7 repelling beads joined by 10 springs

Classical beads a to g move in three dimensions. Each of the springs ab, af, ag, bc, be, cd, cf, cg, de, fg has the energy r²/2, and each of the 21 pairs of beads adds −ln r, r being their distance. Springs can cross. Enclose the lowest energy E₀.

Bounds are rounded outwards (lower ones down, upper ones up), the best c down, and energies in other dimensions up. Gaps come from the printed bounds.

For any w > 0, −ln r ≥ m(w) − wr²/2 with m = (1 + ln w)/2, and equality at w = 1/r². Giving each pair a weight w leaves Σ m(w) plus a quadratic form in the positions, with the matrix Ω = L − L(w), where L is the springs' graph Laplacian and L(w) that of the weights. So Ω ⪰ 0 proves E₀ ≥ Σ m(w).

Equal weights. The degrees are 3, 3, 4, 2, 2, 3, 3, and det(λ − L) = λ(λ − 4)(λ⁵ − 16λ⁴ + 96λ³ − 268λ² + 342λ − 154). Its lowest nonzero root, 0.9728, must cover the eigenvalue 7w of L(w), so w = 0.1389 (rounded down) and E₀ ≥ −10.23.

Paths. There are 10, 8, 3 pairs at graph distances D = 1, 2, 3. Try w = c/D². By Cauchy–Schwarz a pair's r² is at most D times the sum of r² along a shortest path, so it loads each spring there by c/D, shared equally among such paths. The loads, divided by c, are
cd: 1 + 3/2 + (17/12)/3 = 2.9722
ab: 1 + (7/3)/2 + (7/6)/3 = 2.5556
be: 1 + 2/2 + (19/12)/3 = 2.5278
bc: 1 + (7/3)/2 + (11/12)/3 = 2.4722
cf cg: 1 + (11/6)/2 + (11/12)/3 = 2.2222
de: 1 + 1/2 + (11/12)/3 = 1.8056
af ag: 1 + (5/6)/2 + (7/12)/3 = 1.6111
fg: 1
Loads up to 1 keep Ω ⪰ 0, so c ≈ 0.336. The unrounded c gives m ≈ −0.0447, −0.7378, −1.1433 and E₀ ≥ −9.78. Testing Ω directly allows c = 0.4567, for −6.58.

Free weights. E is convex in the Gram matrix of the beads, so its minimum in 6 dimensions is easy to find, and its unrounded distances give the best w, here rounded down.
pairs | D | r | w | m
ab | 1 | 1.736 | 0.331 | −0.0528
af ag | 1 | 1.186 | 0.71 | 0.3288
bc | 1 | 1.377 | 0.527 | 0.1797
be | 1 | 1.662 | 0.362 | −0.0081
cd | 1 | 1.874 | 0.284 | −0.1294
cf cg | 1 | 1.524 | 0.43 | 0.0780
de | 1 | 1.250 | 0.64 | 0.2769
fg | 1 | 0.891 | 1.26 | 0.6156
ac | 2 | 1.660 | 0.363 | −0.0067
ae | 2 | 3.384 | 0.0873 | −0.7192
bd | 2 | 1.933 | 0.267 | −0.1603
bf bg | 2 | 2.361 | 0.179 | −0.3602
ce | 2 | 2.438 | 0.168 | −0.3919
df dg | 2 | 3.361 | 0.0885 | −0.7124
ad | 3 | 3.323 | 0.0905 | −0.7012
ef eg | 3 | 3.802 | 0.0691 | −0.8361
Ω has the diagonal 0.708, 1.155, 1.798, 0.542, 0.605, 0.263, 0.263, and exact elimination finds only the positive pivots 0.708, 0.523, 1.58, 0.004, 0.001, 0.002. So E₀ ≥ −4.102. Weights of 14 digits (<0.01 s) give −4.089314, and with the best of 150 descents in 3D,
−4.089314 ≤ E₀ ≤ −4.089313.

Relative to the spring energy, which the virial theorem fixes at 10.5, the gap is 58% with equal weights, 54% with paths, 24% with the best c and under 0.0001% with free weights. The relaxed optimum spans 3 dimensions (numerically), with Σx² = 14.3, 2.27, 0.397 along its principal axes. The best energies found in 1D (−1.8047) and in 2D (−3.9391) obey the same bound.